Exactly solvable pieces for the spin-3/2 Heisenberg model on a six-coordinated trigonal net, J = (1, 1/4, 1)

Spins 3/2 sit on an infinite six-coordinated trigonal net. Its 3D cell has three sites (A1 to A3), and A3(0,0,1) is A3 shifted by (0,0,1) cells. Each cell's nine bonds form three symmetry classes:
class 1, J₁ = 1: A1–A2, A1–A3, A2–A3(0,0,1) (making chains)
class 2, J₂ = 1/4: A1–A1(1,1,0), A2–A2(0,1,0), A3–A3(1,0,0) (making chains)
class 3, J₃ = 1: A1–A2(1,0,−1), A1–A3(0,−1,1), A2–A3(−1,−1,0) (making chains)
H = Σ J Sᵢ·Sⱼ counts each bond once, with ħ = 1. Bound the ground-state energy per site, e.

Decimal bounds are rounded outwards (lower ones down, upper ones up). Gaps and percentages come from the printed numbers.

Let cₖ be the mean of ⟨S·S⟩ over class k. The classes have 1, 1 and 1 bonds per site, so e = c₁ + (1/4)c₂ + c₃. An operator inequality on a small piece, averaged over its symmetry copies, constrains c₁, c₂ and c₃ in any state. Minimizing e under such constraints gives a lower bound. A piece's sites are numbered as listed, and a sum of spins shares its letter with its quantum number.

Single bonds allow −15/4 ≤ c₁, c₂, c₃ ≤ 9/4, so e ≥ −135/16, with the optimum c = (−15/4, −15/4, −15/4).

Stars.
(a) On the four-arm star {A1, A2, A3, A2(1,0,−1), A3(0,−1,1)}, K = S₂+S₃+S₄+S₅ and T = S₁+K give S₁·K = (1/2)T(T+1) − (1/2)K(K+1) − 15/8, with minimum −21/2 at (K, T) = (6, 9/2) (next −9 at (5, 7/2), then −15/2 at (4, 5/2)). Its bonds 1–2, 1–3 (class 1) and 1–4, 1–5 (class 3) give 2c₁ + 2c₃ ≥ −21/2, which the last optimum's −15 violates.
(b) On the six-arm star {A1, A2, A3, A1(1,1,0), A1(−1,−1,0), A2(1,0,−1), A3(0,−1,1)}, K = S₂+…+S₇ and T = S₁+K give S₁·K = (1/2)T(T+1) − (1/2)K(K+1) − 15/8, with minimum −15 at (K, T) = (9, 15/2) (next −27/2 at (8, 13/2), then −12 at (7, 11/2)). Its bonds 1–2, 1–3 (class 1), 1–4, 1–5 (class 2) and 1–6, 1–7 (class 3) give 2c₁ + 2c₂ + 2c₃ ≥ −15, which the last optimum's −45/2 violates.
By (a) and (b), e = (3/8)(2c₁ + 2c₃) + (1/8)(2c₁ + 2c₂ + 2c₃) ≥ −63/16 − 15/8 = −93/16, now at c = (−9/4, −9/4, −3).

Complete multipartite pieces.
(c) On the square {A1, A2(0,−1,0), A2, A3(0,−1,1)} (opposite corners first), K = S₁+S₂, L = S₃+S₄ and T = K+L give K·L = (1/2)T(T+1) − (1/2)L(L+1) − (1/2)K(K+1), with minimum −12 at (K, L, T) = (3, 3, 0) (next −11 at (3, 3, 1)). Its bonds 1–3, 2–4 (class 1), 2–3 (class 2) and 1–4 (class 3) give 2c₁ + c₂ + c₃ ≥ −12, which the last optimum's −39/4 satisfies.
They gain nothing, as c = (−9/4, −9/4, −3) still satisfies the one inequality kept for these pieces.

Trial states give upper bounds.
Point the spins in a plane, with A1 at 0°, A2 at 155°, A3 at 205°, and turn them by 120°, 120° and 105° per cell along the three axes. Then c₁ = (9/4)cos 155°, c₂ = (9/4)cos 120° and c₃ = (9/4)cos 170°, so e ≤ −4.5362.
Put A2 and A3 down and A1 up, reversing with each step along the second or third axis. Then 3 of 3, 2 of 3 and 2 of 3 bonds are antiparallel, so c = (−9/4, −3/4, −3/4) and e ≤ −51/16 = −3.1875.
On each antiparallel bond of class 1 or 3, with i up and j down, now apply exp(−2iθ SˣᵢSʸⱼ), and write s = sin θ, u = cos θ. These gates commute, and a partner of spin S shortens a site's mean spin by u^(2S). Summing 2S over a site's partners gives m = 9 (A1, A2) and 12 (A3). With g = uᵐ⁻¹, a gated bond's ⟨S·S⟩ is multiplied by gᵢgⱼ + s(gᵢ + gⱼ), and any other's by u^(2S) for each partner that its ends don't share:
  c₁ = −(3/4)u¹⁶ − (3/2)u¹⁹ − 3su⁸ − (3/2)su¹¹
  c₂ = −(3/2)u¹⁸ + (3/4)u²⁴
  c₃ = (3/4)u¹⁸ − (3/2)u¹⁹ − (3/2)su⁸ − (3/2)su¹¹
At s = 0.12, c ≈ (−2.48065, −0.68624, −0.98475) and e ≤ −3.6369.

Each row keeps the pieces above it, except in the last column. Gaps run from the exact fractions above to the −4.5362 of the coplanar state, relative to its magnitude.
pieces added | inequalities kept for these pieces (the strongest for each left side) | e ≥ | gap | e ≥ from these and single bonds
single bonds | 6 | −8.4375 | 86% | −8.4375
stars | 16 | −5.8125 | 28% | −5.8125
complete multipartite pieces | 1 | −5.8125 | 28% | −7.6875
The last column also rests on:
  for complete multipartite pieces, e = (1/2)c₁ + (3/4)c₃ + (1/4)(2c₁ + c₂ + c₃) ≥ −15/8 − 45/16 − 3 = −123/16
Of the inequalities kept in all rows together, 14 aren't printed above, as no bound in the table needs them.

So −5.8125 ≤ e ≤ −4.5362. The coplanar state, with c ≈ (−2.0392, −1.125, −2.2158), leaves slack 1.9900 in (a) and 4.2400 in (b). Multiplied by 3/8 and 1/8, that is 58% and 42% of the gap of 1.2763. With e ≤ −4.5362, the inequalities above force c₁ ≤ 0.152; c₃ ≤ 0.152.

Varying J₂ alone also uses:
  2c₁ + 2c₂ ≥ −21/2, from equal weights on the four-arm star {A1, A2, A3, A1(1,1,0), A1(−1,−1,0)}
  2c₂ + 2c₃ ≥ −21/2, from equal weights on the four-arm star {A1, A1(1,1,0), A1(−1,−1,0), A2(1,0,−1), A3(0,−1,1)}
The bound is then a broken line:
J₂ | optimal c | e ≥
0 to 1 | (−9/4, −9/4, −3) | −21/4 − (9/4)J₂
1 to 2 | (−9/4, −3, −9/4) | −9/2 − 3J₂